Anticommuting sets for the transverse-field Ising model on an infinite triangular tube

Each site has a spin ½ with Pauli matrices X, Y, Z, and a string is a product of these. H is the sum of h over all shifts of the site numbers by multiples of 3. Enclose the ground-state energy per cell, e₀, for
  (a) h = −4Z₁Z₂ − 4Z₁Z₃ − Z₁Z₄ − 4Z₂Z₃ − Z₂Z₅ − Z₃Z₆ − 4X₁ − 4X₂ − 4X₃
  (b) h = −Z₁Z₂ − 3Z₁Z₃ − Z₁Z₄ − Z₂Z₃ − Z₂Z₅ − Z₃Z₆ − 2X₁ − 3X₂ − 2X₃
  (c) h = −4Z₁Z₂ − 4Z₁Z₃ − 2Z₁Z₄ − 4Z₂Z₃ − 2Z₂Z₅ − 2Z₃Z₆ − X₁ − X₂ − X₃

Bounds are rounded outwards (lower ones down, upper ones up). Percentages come from the rounded numbers as printed.

(a) Giving each term its own lowest eigenvalue, e₀ ≥ −27. After averaging the state over shifts, a string and its shifts have the same mean. These terms anticommute:
  Z₁Z₂ with X₁, X₂
  Z₁Z₃ with X₁, X₃
  Z₁Z₄ with X₁, X₄
  Z₂Z₃ with X₂, X₃
  Z₂Z₅ with X₂, X₅
  Z₃Z₆ with X₃, X₆
A sum Σ aP of mutually anticommuting strings squares to Σ a², so it is at least −√(Σ a²). Splitting the terms into such groups,
  −4X₁ − 4Z₁Z₂ ≥ −√(16 + 16) = −4√2
  −4X₂ − 4Z₂Z₃ ≥ −√(16 + 16) = −4√2
  −4X₃ − 4Z₁Z₃ ≥ −√(16 + 16) = −4√2
  −Z₁Z₄ − Z₂Z₅ − Z₃Z₆ ≥ −3 (term by term)
and e₀ ≥ −3 − 12√2 ≥ −19.9706.

Putting a = ⟨P⟩ gives Σ⟨P⟩² ≤ 1 on any such set. These inequalities can be added with weights, even where the sets overlap. The weighted sets
  4 × {Z₁Z₂, X₁}
  4 × {Z₁Z₃, X₃}
  4 × {Z₂Z₃, X₂}
  1 × {Z₁Z₄, X₁}
  1 × {Z₂Z₅, X₂}
  1 × {Z₃Z₆, X₃}
add up to 4⟨Z₁Z₂⟩² + 4⟨Z₁Z₃⟩² + ⟨Z₁Z₄⟩² + 4⟨Z₂Z₃⟩² + ⟨Z₂Z₅⟩² + ⟨Z₃Z₆⟩² + 5⟨X₁⟩² + 5⟨X₂⟩² + 5⟨X₃⟩² ≤ 15. By Cauchy–Schwarz, with each squared coupling divided by its coefficient in that sum,
  ⟨h⟩² ≤ 15·(16/4 + 16/4 + 1 + 16/4 + 1 + 1 + 16/5 + 16/5 + 16/5) = 369,
so e₀ ≥ −3√41 ≥ −19.2094.

For an upper bound, take these blocks side by side (unnormalized, with Z = 1 on ↑), repeated every three sites:
  5|↑⟩ + |↓⟩ on site 1, with ⟨X₁⟩ = 5/13, ⟨Z₁⟩ = 12/13
  5|↑⟩ + |↓⟩ on site 2, with ⟨X₂⟩ = 5/13, ⟨Z₂⟩ = 12/13
  5|↑⟩ + |↓⟩ on site 3, with ⟨X₃⟩ = 5/13, ⟨Z₃⟩ = 12/13
A term's mean is the product of its parts' means in the blocks. This gives ⟨h⟩ = −4·(12/13)·(12/13) − 4·(12/13)·(12/13) − (12/13)·(12/13) − 4·(12/13)·(12/13) − (12/13)·(12/13) − (12/13)·(12/13) − 4·(5/13) − 4·(5/13) − 4·(5/13) = −2940/169 ≤ −17.3964.

Hence −19.2094 ≤ e₀ ≤ −17.3964, a gap of 10% of the trial energy's depth below the spectrum's mean (at 0). A ring of 12 sites gives −17.480 (uncertified).

(b) Term by term, e₀ ≥ −15. Grouping the terms,
  −2X₁ − Z₁Z₂ ≥ −√(4 + 1) = −√5
  −3X₂ − Z₂Z₃ ≥ −√(9 + 1) = −√10
  −2X₃ − 3Z₁Z₃ ≥ −√(4 + 9) = −√13
  −Z₁Z₄ − Z₂Z₅ − Z₃Z₆ ≥ −3 (term by term)
and e₀ ≥ −3 − √5 − √10 − √13 ≥ −12.0039.

The weighted sets
  2 × {Z₁Z₂, X₂}
  3 × {Z₁Z₃, X₁}
  3 × {Z₁Z₃, X₃}
  2 × {Z₂Z₃, X₂}
  2 × {Z₁Z₄, X₁}
  2 × {Z₂Z₅, X₂}
  2 × {Z₃Z₆, X₃}
add up to 2⟨Z₁Z₂⟩² + 6⟨Z₁Z₃⟩² + 2⟨Z₁Z₄⟩² + 2⟨Z₂Z₃⟩² + 2⟨Z₂Z₅⟩² + 2⟨Z₃Z₆⟩² + 5⟨X₁⟩² + 6⟨X₂⟩² + 5⟨X₃⟩² ≤ 16. By Cauchy–Schwarz,
  ⟨h⟩² ≤ 16·(1/2 + 9/6 + 1/2 + 1/2 + 1/2 + 1/2 + 4/5 + 9/6 + 4/5) = 568/5,
so e₀ ≥ −10.6584.

For an upper bound, take these blocks side by side, repeated every three sites:
  5|↑⟩ + |↓⟩ on site 1, with ⟨X₁⟩ = 5/13, ⟨Z₁⟩ = 12/13
  5|↑⟩ + 2|↓⟩ on site 2, with ⟨X₂⟩ = 20/29, ⟨Z₂⟩ = 21/29
  5|↑⟩ + |↓⟩ on site 3, with ⟨X₃⟩ = 5/13, ⟨Z₃⟩ = 12/13
This gives ⟨h⟩ = −(12/13)·(21/29) − 3·(12/13)·(12/13) − (12/13)·(12/13) − (21/29)·(12/13) − (21/29)·(21/29) − (12/13)·(12/13) − 2·(5/13) − 3·(20/29) − 2·(5/13) ≤ −9.7290.

Hence −10.6584 ≤ e₀ ≤ −9.7290, a gap of 9.6% of the trial energy's depth below the spectrum's mean (at 0). A ring of 12 sites gives −9.778.

(c) Term by term, e₀ ≥ −21. Grouping the terms,
  −X₁ − 4Z₁Z₂ ≥ −√(1 + 16) = −√17
  −X₂ − 4Z₂Z₃ ≥ −√(1 + 16) = −√17
  −X₃ − 4Z₁Z₃ ≥ −√(1 + 16) = −√17
  −2Z₁Z₄ − 2Z₂Z₅ − 2Z₃Z₆ ≥ −6 (term by term)
and e₀ ≥ −6 − 3√17 ≥ −18.3694.

The weighted sets
  2 × {Z₁Z₂, X₁}
  2 × {Z₁Z₃, X₃}
  2 × {Z₂Z₃, X₂}
  1 × {Z₁Z₄, X₁}
  1 × {Z₂Z₅, X₂}
  1 × {Z₃Z₆, X₃}
add up to 2⟨Z₁Z₂⟩² + 2⟨Z₁Z₃⟩² + ⟨Z₁Z₄⟩² + 2⟨Z₂Z₃⟩² + ⟨Z₂Z₅⟩² + ⟨Z₃Z₆⟩² + 3⟨X₁⟩² + 3⟨X₂⟩² + 3⟨X₃⟩² ≤ 9. By Cauchy–Schwarz,
  ⟨h⟩² ≤ 9·(16/2 + 16/2 + 4 + 16/2 + 4 + 4 + 1/3 + 1/3 + 1/3) = 333,
so e₀ ≥ −3√37 ≥ −18.2483.

For an upper bound, take the uniform mixture with Z₁Z₂ = Z₁Z₃ = Z₁Z₄ = 1, repeated every three sites. Only products of the fixed strings have nonzero means, so ⟨Z₂Z₃⟩ = ⟨Z₂Z₅⟩ = ⟨Z₃Z₆⟩ = 1, ⟨X₁⟩ = ⟨X₂⟩ = ⟨X₃⟩ = 0. This gives ⟨h⟩ = −4 − 4 − 2 − 4 − 2 − 2 = −18.

Hence −18.2483 ≤ e₀ ≤ −18, a gap of 1.4% of the trial energy's depth below the spectrum's mean (at 0). A ring of 12 sites gives −18.125.